Raising a lower bound a few pairs of Majorana operators at a time: one Cl–F σ bond and one unpaired electron of ClF⁺ at 1.60 Å

ClF⁺, with its nuclei 1.60 Å apart along z. We keep 3 electrons in 3 localized ROHF/cc-pVDZ orbitals of the doublet, and freeze the other 22. Filled in the mean field: 1 = σ(Cl–F). Half filled: 2 = p(Cl). Empty: 3 = σ*(Cl–F).

Let a_p and b_p remove an up and a down electron from orbital p, and E_pq = a_p†a_q + b_p†b_q. Then H = Σ h_pq E_pq + ½ Σ (pq|rs) (E_pq E_rs − δ_qr E_ps) is defined by these rounded integrals, with h_pq = h_qp and (pq|rs) = (qp|rs) = (rs|pq). Any others are set to zero. That can drop small repulsion integrals, apart from their mean field, which we add to h. With that and the rounding, this H is only a model of the active space. Energies are in millihartree.
h11 = −2521, h22 = −1803, h33 = −1689, h13 = 56
(11|11) = 752, (11|22) = 434, (11|33) = 614, (22|22) = 550, (22|33) = 441, (33|33) = 559
(12|12) = 13, (13|13) = 186, (23|23) = 24
(11|13) = −119, (22|13) = 70, (33|13) = −74
(12|23) = 14

Number the spin orbitals so that c_p = a_p and c_(p+3) = b_p. Take the Majorana operators x_j = c_j† + c_j and w_j = c_j† − c_j, the second without its usual factor of i, to keep everything real. They all anticommute, and x_j† = x_j, w_j† = −w_j, x_j² = 1 and w_j² = −1. The occupation of spin orbital j is (1 − x_j w_j)/2. Then H is this sum:
−4170.25 + 598.25 x1w1 − 11.25 x1w3 + 11.25 w1x3 + 335.75 x2w2 + 229.75 x3w3 + 598.25 x4w4 − 11.25 x4w6 + 11.25 w4x6 + 335.75 x5w5 + 229.75 x6w6 + 105.25 x1w1x2w2 + 107 x1w1x3w3 + 188 x1w1x4w4 − 29.75 x1w1x4w6 + 29.75 x1w1w4x6 + 108.5 x1w1x5w5 + 153.5 x1w1x6w6 + 14 x1x2w2w3 + 3.25 x1w2x4w5 − 3.25 x1w2w4x5 + 3.5 x1w2x5w6 − 3.5 x1w2w5x6 − 29.75 x1w3x4w4 + 46.5 x1w3x4w6 − 46.5 x1w3w4x6 + 17.5 x1w3x5w5 − 18.5 x1w3x6w6 − 14 w1x2w2x3 − 3.25 w1x2x4w5 + 3.25 w1x2w4x5 − 3.5 w1x2x5w6 + 3.5 w1x2w5x6 + 29.75 w1x3x4w4 − 46.5 w1x3x4w6 + 46.5 w1x3w4x6 − 17.5 w1x3x5w5 + 18.5 w1x3x6w6 + 104.25 x2w2x3w3 + 108.5 x2w2x4w4 + 17.5 x2w2x4w6 − 17.5 x2w2w4x6 + 137.5 x2w2x5w5 + 110.25 x2w2x6w6 + 3.5 x2w3x4w5 − 3.5 x2w3w4x5 + 6 x2w3x5w6 − 6 x2w3w5x6 − 3.5 w2x3x4w5 + 3.5 w2x3w4x5 − 6 w2x3x5w6 + 6 w2x3w5x6 + 153.5 x3w3x4w4 − 18.5 x3w3x4w6 + 18.5 x3w3w4x6 + 110.25 x3w3x5w5 + 139.75 x3w3x6w6 + 105.25 x4w4x5w5 + 107 x4w4x6w6 + 14 x4x5w5w6 − 14 w4x5w5x6 + 104.25 x5w5x6w6

E₀ is the lowest energy of this finite-basis H for N↑ = 2 up and N↓ = 1 down electrons. ⟨H⟩ is linear in the moments, the expectation values of products of Majorana operators. As H is real, we can take the state to be real. Then products that are minus their own adjoint have moment zero, and so do those that change N↑ by an odd number. Minimizing ⟨H⟩ over all values of the moments that meet a chosen set of necessary conditions is a semidefinite program, and gives a lower bound (the moment or sum-of-squares hierarchy, or bootstrap).

The conditions that we impose are:
- Box bounds: every moment is within ±1.
- The square O†O has ⟨O†O⟩ ≥ 0 for every real combination O of the operators in a chosen basis, so that their moment matrix ⟨A†B⟩ is positive semidefinite. The basis can hold 1 and any product of two Majorana operators. The matrix has two blocks: mixed, for those that change N↑ by one, and same-spin, for the others. A moment enters the program when it first appears in H or in a condition, so a larger basis can bring new unknowns. So we test a candidate on the known part of its matrix, leaving out the operators whose products with it are new moments.
- Sum rules: ⟨(2N↑ − 4)P⟩ = ⟨(2N↓ − 2)P⟩ = 0 for every operator P that the basis can hold, where 2N↑ = 3 − x1w1 − x2w2 − x3w3 and 2N↓ = 3 − x4w4 − x5w5 − x6w6.

This H is small enough to diagonalize, so we do that first. To make a trial state, we take the main kets of the exact lowest state, and optimize and round their amplitudes. This trial state, which we don't normalize, gives an upper bound. Its kets give the occupations of the spin orbitals, whose creators stand in that order.
ψ = 200|110100⟩ + 25|011001⟩ − 6|101010⟩ − 4|011100⟩
Its energy is U ≈ −5261.784, and its correlation energy, counted from its first ket, is 24. By the gap we mean U minus the lower bound, and by a gain or loss a rise or fall of the lower bound. We also use E₀ to judge our progress and decide when to stop.

We start with these operators in the basis:
Block same-spin: 1, x1w1, x1x2, x1w2, x1x3, x1w3, w1x2, w1w2, w1x3, w1w3, x2w2, x2x3, x2w3, w2x3, w2w3, x3w3
The bound is then −5803.

At each step we look for single operators or small groups that would rule out the current minimizer, and shortlist them, mainly by cheap estimates that use ψ. We try each candidate by solving again, and keep the one that raises the bound most per operator. Those that we show or work through are picked afterwards: the winner, and a sample that favours large gains and violations. Choices are made before rounding, and ties or very near ties are broken arbitrarily. Gains, losses and computed bounds follow from the rounded gaps, so a very small gain or loss shows as zero. Moments, matrix entries, weights and other diagnostics are each rounded from unrounded values, so they can disagree in the last digits, or show as zero when small. Numbers are computed in floating point unless they are called proved. Proved bounds are rounded outwards, and the windows between them come from the printed numbers, as do percentages. By the minimizer we mean the optimal moments, taken near their analytic centre if they aren't unique.

The dual solution is a certificate: it writes ⟨H⟩ as the bound plus nonnegative terms, such as weighted squares. A term's slack is its value in ψ, so the slacks add up to the gap and show where the bound, or ψ, falls short. In a tight certificate, an operator's square can therefore have a large weight only if the operator nearly annihilates ψ. A certificate's split into squares isn't unique, so squares that we quote in different places can come from different splits.

Step 1. The gap is 541. We try 22 candidates, and show 7.
Terms with most slack, taking at most one from each block: 47(1 + ⟨x1w3x4w6⟩) has 35; 47(1 − ⟨x1w3w4x6⟩) has 35; 47(1 − ⟨w1x3x4w6⟩) has 35.
(a) The minimizer has ⟨x4w6⟩ = −1 (0.00 in ψ; coefficient −11.25 in ⟨H⟩, counting every term with this moment), ⟨x2w2x4w6⟩ = −1 (0.00 in ψ; coefficient 17.5 in ⟨H⟩) and ⟨x2w2⟩ = −1. For O = x2w2 + x4w6 + 1,
⟨O†O⟩ = 3 + 2⟨x2w2x4w6⟩ + 2⟨x2w2⟩ + 2⟨x4w6⟩ = 3.00 − 2.00 − 2.00 − 2.00 = −3.00, against 1.0 in ψ.
Adding x4w6 would bring in 4 new moments, and constrain ⟨x1w3x4w6⟩, ⟨w1x3x4w6⟩, ⟨x2w2x4w6⟩, ⟨x1w1x4w6⟩ and 2 more, whose box-bound terms have slack 35 + 35 + 28 + 19 + 15 = 132. It gains 135.
(b) The minimizer has ⟨x1w1x5w5⟩ = 1 (−0.97 in ψ), ⟨x1w1⟩ = −0.97 and ⟨x5w5⟩ = 1. For O = x1w1 − x5w5 + 1,
⟨O†O⟩ = 3 − 2⟨x1w1x5w5⟩ + 2⟨x1w1⟩ − 2⟨x5w5⟩ = 3.00 − 2.00 − 1.94 − 2.00 = −2.94, against 1.0 in ψ.
Adding x5w5 would constrain ⟨x1w3x5w5⟩, ⟨w1x3x5w5⟩, ⟨x1w1x5w5⟩ and ⟨x3w3x5w5⟩, whose box-bound terms have slack 35 + 35 + 15 + 15 = 100. It gains 112.
Gains from other candidates: x4w4, w4x6 and x5w5 → 346; w4x6 → 135; x1x5, x1w5 and w1w5 → 30; x3x4, x3w4 and w3w4 → 71; x3w4, w3x4 and w3w4 → 71.
We keep x4w6. The new certificate has x4w6 in the square of x1w1 − 0.95 x1w3 + 0.95 w1x3 − 0.69 x4w6 + …, with weight 36, and its cross terms with x4w6 supply all of the coefficient 46.5 of ⟨x1w3x4w6⟩ in ⟨H⟩.

In tables, O combines the new operators, and perhaps some already in the basis, so that its square has a negative average at the minimizer.

Step 2. The gap is 406. We try 22 candidates, and show 6.
The off-diagonal moments that lower the minimizer's energy most, relative to ψ, are ⟨x1w3w4x6⟩ = 1 (0.25 in ψ; coefficient −46.5 in ⟨H⟩), ⟨w1x3w4x6⟩ = −1 (−0.25 in ψ; coefficient 46.5 in ⟨H⟩) and ⟨x1w1w4x6⟩ = −1 (0.00 in ψ; coefficient 29.75 in ⟨H⟩).
The minimizer has ⟨x1w1x5w5⟩ = 1 (−0.97 in ψ), ⟨x1w1⟩ = −0.91 and ⟨x5w5⟩ = 1. For O = x1x5 + w1x5 − w1w5,
⟨O†O⟩ = 3 + 2⟨x1w1⟩ − 2⟨x1w1x5w5⟩ − 2⟨x5w5⟩ = 3.00 − 1.82 − 2.00 − 2.00 = −2.82, against 1.0 in ψ.
Adding x1x5, w1x5 and w1w5 would constrain ⟨x1w1x5w5⟩, whose box-bound term has slack 15. They gain 30.
Other candidates:
add | O | ⟨O†O⟩ | in ψ | gain
x4w4 | x1w1 + x4w4 + 1 | −2.8 | 1.1 | 136
w4x6 | x2w2 − w4x6 + 1 | −3.0 | 1.0 | 121
x5w5 | x1w1 − x5w5 + 1 | −2.8 | 1.0 | 127
x3x4, x3w4, w3x4 | x3x4 + x3w4 − w3x4 | −2.8 | 1.1 | 66
x3w4, w3x4, w3w4 | x3w4 − w3x4 − w3w4 | −2.8 | 1.1 | 66
We keep x4w4. To see why x4w4 and the constant go together, note that x4w4|110100⟩ = −|110100⟩. So this ket of ψ is annihilated by x4w4 + 1. Its square averages to 0.065 in ψ, against 1.0 for x4w4 alone. The new certificate has x4w4 in the square of x4w4 + 0.26 x1w1 − 0.15 x1w3 + 1.18 + …, with weight 101, and its cross terms with x4w4 supply all of the coefficient −29.75 of ⟨x1w3x4w4⟩ in ⟨H⟩.

Step 3. The gap is 269.5. We try 22 candidates, and show 10.
Off the diagonal, the energy is lowered most by ⟨x1w3w4x6⟩ = 1 (0.25 in ψ; coefficient −46.5 in ⟨H⟩), ⟨w1x3w4x6⟩ = −1 (−0.25 in ψ; coefficient 46.5 in ⟨H⟩) and ⟨x1w1w4x6⟩ = −1 (0.00 in ψ; coefficient 29.75 in ⟨H⟩).
The minimizer has ⟨x1w2x5w6⟩ = −1 (−0.01 in ψ; coefficient 3.5 in ⟨H⟩), ⟨w1x2x5w6⟩ = 1 (0.01 in ψ; coefficient −3.5 in ⟨H⟩) and ⟨x1w1x2w2⟩ = 0.95. For O = x1w2 − w1x2 + x5w6,
⟨O†O⟩ = 3 − 2⟨x1w1x2w2⟩ + 2⟨x1w2x5w6⟩ − 2⟨w1x2x5w6⟩ = 3.00 − 1.90 − 2.00 − 2.00 = −2.90, against 1.0 in ψ.
Adding x5w6 would bring in the new moments ⟨x1w3x5w6⟩ and ⟨w1x3x5w6⟩, and constrain ⟨x2w3x5w6⟩, ⟨w2x3x5w6⟩, ⟨x1w2x5w6⟩ and ⟨w1x2x5w6⟩, whose box-bound terms have slack 6 + 6 + 3 + 3 = 18. It gains 17.1.
Other candidates:
add | O | ⟨O†O⟩ | in ψ | gain
x4w5, w4x5, x5w6 | x1w2 − w1x2 + 0.7 x5w6 − 0.6 w4x5 + 0.5 x4w5 | −5.3 | 1.7 | 41.9
x4w5, w4x5, w5x6 | x1w2 − w1x2 − 0.7 w5x6 + 0.6 x4w5 − 0.5 w4x5 | −5.3 | 1.7 | 41.9
w4x5, x5w6, w5x6 | x1w2 − w1x2 + 0.9 x5w6 − 0.9 w5x6 − 0.6 w4x5 | −8.9 | 0.42 | 50.1
w4x6 | x1w1 − x2w2 + w4x6 | −2.9 | 1.0 | 105.5
x5w5 | w1x3 − x5w5 − 0.6 w1w3 − 0.6 x2w2 | −1.7 | 0.33 | 74.7
x5w6, w5x6 | x1w2 − w1x2 + x5w6 − w5x6 | −7.9 | 0.07 | 38.0
x6w6 | w1x3 + x6w6 − 0.6 w1w3 + 0.6 x4w4 | −1.6 | 0.39 | 74.7
x1x6, x1w6, w3w6 | x1x6 − 0.7 x1w6 − 0.7 w3w6 | −0.80 | 0.64 | 30.5
x1x6, w3w4, w3w6 | x1x6 + 0.7 w3w4 − 0.7 w3w6 | −0.82 | 1.7 | 23.7
We keep w4x6.

Step 4. The gap is 164.0. We try 22 candidates.
Off the diagonal, the energy is lowered most by ⟨x1w3x6w6⟩ = 1 (−0.04 in ψ; coefficient −18.5 in ⟨H⟩), ⟨w1x3x6w6⟩ = −1 (0.04 in ψ; coefficient 18.5 in ⟨H⟩) and ⟨x1w3x5w5⟩ = −1 (−0.04 in ψ; coefficient 17.5 in ⟨H⟩).
As a check, we then solve for each operator not yet in block same-spin, with these gains: x4x5 → 0.0; x4w5 → 12.4; x4x6 → 22.3; w4x5 → 12.4; w4w5 → 0.0; w4w6 → 22.3; x5w5 → 74.9; x5x6 → 0.0; x5w6 → 16.6; w5x6 → 16.6; w5w6 → 0.0; x6w6 → 74.9.
The best of these is also the best of our candidates. We keep x5w5. Note that x5w5|110100⟩ = −x4w4|110100⟩. So this ket of ψ is annihilated by x5w5 + x4w4. Its square averages to 0.061 in ψ, against 1.0 for x5w5 alone. The new certificate has x5w5 in the square of x5w5 + 0.64 x4w4 − 0.29 x1w1 − 0.41 + …, with weight 124.

Step 5. The gap is 89.1. We try 22 candidates, and show 7.
Terms with most slack: the square of x4w4 + 0.65 x1w1 − 0.57 x1w3 + 0.98 + … with weight 86 has 14; 6.0(1 + ⟨x2w3x5w6⟩) has 6.
(a) The minimizer has ⟨x1w2w5x6⟩ = 1 (0.01 in ψ; coefficient −3.5 in ⟨H⟩), ⟨w1x2w5x6⟩ = −1 (−0.01 in ψ; coefficient 3.5 in ⟨H⟩) and ⟨x1w1x2w2⟩ = 0.88. For O = x1w2 − w1x2 − w5x6,
⟨O†O⟩ = 3 − 2⟨x1w1x2w2⟩ − 2⟨x1w2w5x6⟩ + 2⟨w1x2w5x6⟩ = 3.00 − 1.76 − 2.00 − 2.00 = −2.76, against 1.0 in ψ.
Adding w5x6 would bring in the new moments ⟨x1w3w5x6⟩ and ⟨w1x3w5x6⟩, and constrain ⟨x2w3w5x6⟩, ⟨w2x3w5x6⟩, ⟨x1w2w5x6⟩ and ⟨w1x2w5x6⟩, whose box-bound terms have slack 6 + 6 + 3 + 3 = 18. It gains 17.8.
(b) The minimizer has ⟨x1w3x4w6⟩ = −0.48 (−0.25 in ψ; coefficient 46.5 in ⟨H⟩) and ⟨x6w6⟩ = 1. For O = x4w6 − 0.9 x4x6 + 0.4 x1w3,
⟨O†O⟩ = 1.97 − 1.8⟨x6w6⟩ + 0.8⟨x1w3x4w6⟩ = 1.97 − 1.80 − 0.38 = −0.21, against 0.029 in ψ.
Adding x4x6 would bring in 6 new moments. It gains 21.8.
Gains from other candidates: x4w5 → 12.9; x4w5, w4x5 and x5w6 → 42.4; w4w6 → 21.8; x5w6 → 17.8; x2x6, x2w6 and w3x5 → 5.9.
We keep x4x6. Note that x4x6|110100⟩ = x4w6|110100⟩. So this ket of ψ is annihilated by x4x6 − x4w6. Its square averages to 0.061 in ψ, against 1.0 for x4x6 alone. The new certificate has x4x6 in the square of x4x6 − 0.81 x4w6 + 0.22 w4x6 + 0.21 x1w1 + …, with weight 160.

Step 6. The gap is 67.3. We try 22 candidates, and show 9.
Off the diagonal, the energy is lowered most by ⟨x2w3x5w6⟩ = −1 (0.00 in ψ; coefficient 6 in ⟨H⟩), ⟨x2w3w5x6⟩ = 1 (0.00 in ψ; coefficient −6 in ⟨H⟩) and ⟨w2x3x5w6⟩ = 1 (0.00 in ψ; coefficient −6 in ⟨H⟩).
The minimizer has ⟨x1w2w5x6⟩ = 1 (0.01 in ψ; coefficient −3.5 in ⟨H⟩), ⟨w1x2w5x6⟩ = −1 (−0.01 in ψ; coefficient 3.5 in ⟨H⟩) and ⟨x1w1x2w2⟩ = 0.96. For O = x1w2 − w1x2 − w5x6,
⟨O†O⟩ = 3 − 2⟨x1w1x2w2⟩ − 2⟨x1w2w5x6⟩ + 2⟨w1x2w5x6⟩ = 3.00 − 1.92 − 2.00 − 2.00 = −2.92, against 1.0 in ψ.
Adding w5x6 would bring in the new moments ⟨x1w3w5x6⟩ and ⟨w1x3w5x6⟩, and constrain ⟨x2w3w5x6⟩, ⟨w2x3w5x6⟩, ⟨x1w2w5x6⟩ and ⟨w1x2w5x6⟩, whose box-bound terms have slack 6 + 6 + 3 + 3 = 18. It gains 18.3.
Other candidates:
add | O | ⟨O†O⟩ | in ψ | gain
x4w5, x5w6 | x1w2 − w1x2 + 0.8 x4w5 + 0.8 x5w6 | −5.1 | 1.3 | 31.3
x5w6 | x1w2 − w1x2 + x5w6 | −2.9 | 1.0 | 18.3
x5w6, w5x6 | x1w2 − w1x2 + x5w6 − w5x6 | −7.8 | 0.07 | 37.9
x2x5, x2w5, w3x6 | x2w5 − 0.7 x2x5 + 0.7 w3x6 | −0.82 | 0.58 | 5.9
x2x5, x2w5, w3w6 | x2x5 − 0.7 x2w5 + 0.7 w3w6 | −0.82 | 0.58 | 5.9
x2x6, x2w6, w3x5 | x2w6 − 0.7 x2x6 + 0.7 w3x5 | −0.77 | 0.62 | 4.3
x2x6, w2x6, w3w5 | x2x6 + 0.7 w2x6 + 0.7 w3w5 | −0.82 | 0.58 | 5.8
x2w6, w2w6, w3x5 | x2w6 + 0.7 w2w6 + 0.7 w3x5 | −0.82 | 0.58 | 5.8
We keep x5w6 and w5x6.

Step 7. The gap is 29.37. We try 23 candidates, and show 10.
Terms with most slack: 3.5(1 + ⟨x2w3x4w5⟩) has 3.3; 3.5(1 − ⟨x2w3w4x5⟩) has 3.3; 3.5(1 − ⟨w2x3x4w5⟩) has 3.3.
(a) The minimizer has ⟨x2w3w4x5⟩ = 1 (0.06 in ψ; coefficient −3.5 in ⟨H⟩) and ⟨x5w5⟩ = 1.00. For O = x2x5 − 0.7 x2w5 + 0.7 w3w4,
⟨O†O⟩ = 1.98 − 1.4⟨x5w5⟩ − 1.4⟨x2w3w4x5⟩ = 1.98 − 1.40 − 1.40 = −0.82, against 0.50 in ψ.
Adding x2x5, x2w5 and w3w4 would constrain ⟨x2w3w4x5⟩, whose box-bound term has slack 3.3. They gain 3.45.
(b) The minimizer has ⟨x1w2x4w5⟩ = −1 (0.00 in ψ; coefficient 3.25 in ⟨H⟩), ⟨w1x2x4w5⟩ = 1 (0.00 in ψ; coefficient −3.25 in ⟨H⟩) and ⟨x1w1x2w2⟩ = 0.96. For O = x1w2 − w1x2 + x4w5,
⟨O†O⟩ = 3 − 2⟨x1w1x2w2⟩ + 2⟨x1w2x4w5⟩ − 2⟨w1x2x4w5⟩ = 3.00 − 1.92 − 2.00 − 2.00 = −2.92, against 1.1 in ψ.
Adding x4w5 would bring in the new moments ⟨x1w3x4w5⟩ and ⟨w1x3x4w5⟩, and constrain ⟨x2w3x4w5⟩, ⟨w2x3x4w5⟩, ⟨x1w2x4w5⟩ and ⟨w1x2x4w5⟩, whose box-bound terms have slack 3.3 + 3.3 + 3.3 + 3.3 = 13.2. It gains 13.12.
Gains from other candidates: w4x5 → 13.12; x1x4, w2x5 and w2w5 → 3.20; x1w4, w2x5 and w2w5 → 3.20; w1x4, x2x5 and x2w5 → 3.20; x2x4, w2x4 and w3w5 → 3.35; x2x4, w3x5 and w3w5 → 3.45; x2w4, w2w4 and w3x5 → 3.35; x2w5, w2w5 and w3x4 → 3.35.
We keep x4w5.

Step 8. The gap is 16.25. We try 23 candidates, and show 8.
(a) The minimizer has ⟨w2x3w4x5⟩ = −1 (−0.06 in ψ; coefficient 3.5 in ⟨H⟩) and ⟨x5w5⟩ = 1.00. For O = w2x5 − 0.7 w2w5 + 0.7 x3w4,
⟨O†O⟩ = 1.98 − 1.4⟨x5w5⟩ + 1.4⟨w2x3w4x5⟩ = 1.98 − 1.40 − 1.40 = −0.82, against 0.50 in ψ.
Adding w2x5, w2w5 and x3w4 would constrain ⟨w2x3w4x5⟩, whose box-bound term has slack 3.3. They gain 3.40.
(b) The minimizer has ⟨x1w2w4x5⟩ = 1 (0.00 in ψ; coefficient −3.25 in ⟨H⟩), ⟨w1x2w4x5⟩ = −1 (0.00 in ψ; coefficient 3.25 in ⟨H⟩) and ⟨x1w1x2w2⟩ = 0.96. For O = x1w2 − w1x2 − w4x5,
⟨O†O⟩ = 3 − 2⟨x1w1x2w2⟩ − 2⟨x1w2w4x5⟩ + 2⟨w1x2w4x5⟩ = 3.00 − 1.92 − 2.00 − 2.00 = −2.92, against 1.1 in ψ.
Adding w4x5 would bring in the new moments ⟨x1w3w4x5⟩ and ⟨w1x3w4x5⟩, and constrain ⟨x2w3w4x5⟩, ⟨w2x3w4x5⟩, ⟨x1w2w4x5⟩ and ⟨w1x2w4x5⟩, whose box-bound terms have slack 3.3 + 3.3 + 3.3 + 3.3 = 13.2. It gains 12.57.
Gains from other candidates: x1w4, x2x5 and w2x5 → 2.96; x1x5, x1w5 and w2w4 → 3.16; w1w4, x2x5 and x2w5 → 3.16; x2w4, w2w4 and w3x5 → 3.18; x2x5, w2x5 and w3w4 → 3.18; w2w4, x3x5 and x3w5 → 3.40.
We keep w4x5.

Step 9. The gap is 3.68. We try 22 candidates.
Terms with most slack: the square of x1w1 + 0.55 x4w4 − 0.46 x5w5 + 1.52 + … with weight 33 has 2.5.
Off the diagonal, the energy is lowered most by ⟨x1w3w4x6⟩ = 0.274 (0.246 in ψ; coefficient −46.5 in ⟨H⟩), ⟨w1x3w4x6⟩ = −0.274 (−0.246 in ψ; coefficient 46.5 in ⟨H⟩), ⟨x1w3x4w6⟩ = −0.274 (−0.246 in ψ; coefficient 46.5 in ⟨H⟩) and ⟨w1x3x4w6⟩ = 0.274 (0.246 in ψ; coefficient −46.5 in ⟨H⟩).
As a check, we then solve for each operator not yet in block same-spin, with these gains: x4x5 → 0.84; w4w5 → 0.84; w4w6 → 0.03; x5x6 → 0.00; w5w6 → 0.00; x6w6 → 0.00.
The best of these is also the best of our candidates. We keep x4x5. Note that x4x5|110100⟩ = x4w5|110100⟩. So this ket of ψ is annihilated by x4x5 − x4w5. Its square averages to 0.004 in ψ, against 1.0 for x4x5 alone. The new certificate has x4x5 in the square of x4x5 − 0.99 x4w5 − 0.03 x1w2 + 0.03 w1x2 + …, with weight 79.

Step 10. The gap is 2.839. We try 5 candidates, and show 4.
Gains from some candidates: w4w5 → 0.055; w4w6 → 0.025; x5x6 and w5w6 → 0.004; w5w6 → 0.001.
A larger group can help where its members can't. So when progress is slow, we may also add many of a block's operators at once, and repeatedly drop those that the certificate needs least. Of the groups along the way that are small enough for one step (never over 14) and keep over 15% of the gain that the pruning starts with, we take the one that gains most per operator. Blocks that lack fewer than four operators are left out. A dash means that the operators added gain too little to be worth pruning, or that pruning left no such group.
block | missing operators | gain from all | group left by pruning | its gain | per operator
same-spin | 5 | 0.082 | – | – | –
mixed | 36 | 2.799 | x1x5, x1w5, x1x6, w1x5, w1w5, w1x6, w1w6, x3x4 | 2.668 | 0.334
We keep x1x5, x1w5, x1x6, w1x5, w1w5, w1x6, w1w6 and x3x4.

With 18 operators added, the bound is −5261.955 and the gap is 0.171. We stop here to keep the program small.

Gains from completing one block: same-spin → 0.106; mixed → 0.131.
Putting every allowed operator into the basis would leave a gap of 0.040.

To see which of the first 9 choices still matter, we take each out of the final basis in turn:
operators | gain when added | loss if removed now
x4w6 | 135 | 84.7
x4w4 | 136 | 22.49
w4x6 | 105.5 | 123.2
x5w5 | 74.9 | 71.9
x4x6 | 21.8 | 4.98
x5w6, w5x6 | 37.9 | 37.9
x4w5 | 13.12 | 13.36
w4x5 | 12.57 | 13.14
x4x5 | 0.84 | 0.875

The sum-of-squares certificate for the conditions that we chose, rounded to rational numbers and verified in exact arithmetic, proves E₀ ≥ −5261.955. These are some of its main squares:
weight | operator | slack
201 | x2w3 + w2w3 + 0.92 x2x3 + 0.92 w2x3 + … | 0.001
197 | w1x2 + w1w2 + 0.97 x1x2 + 0.97 x1w2 + … | 0.001
166 | w1x3 + 0.96 x1x3 + 0.29 x3w3 + 0.28 w4x6 + … | 0.019
107 | w1x6 − 0.75 w1w6 + 0.28 x1x6 − 0.25 x3x4 | 0.021
93 | x4x6 − 0.81 x4w6 − 0.34 x5w5 + 0.34 + … | 0.050
81 | x4x5 − 0.99 x4w5 − 0.06 x1w2 + 0.06 w2x3 + … | 0.006
Note that x2w3|110100⟩ = −w2w3|110100⟩. So this ket of ψ is annihilated by x2w3 + w2w3. Its square averages to 0.004 in ψ, against 1.0 for x2w3 alone.

With the trial state, we have proved −5261.955 ≤ E₀ ≤ −5261.784, a window of 0.171, or 0.71% of ψ's correlation energy. Our earlier diagonalization gave E₀ ≈ −5261.825, so the lower bound is off by 0.130 and the upper by 0.041.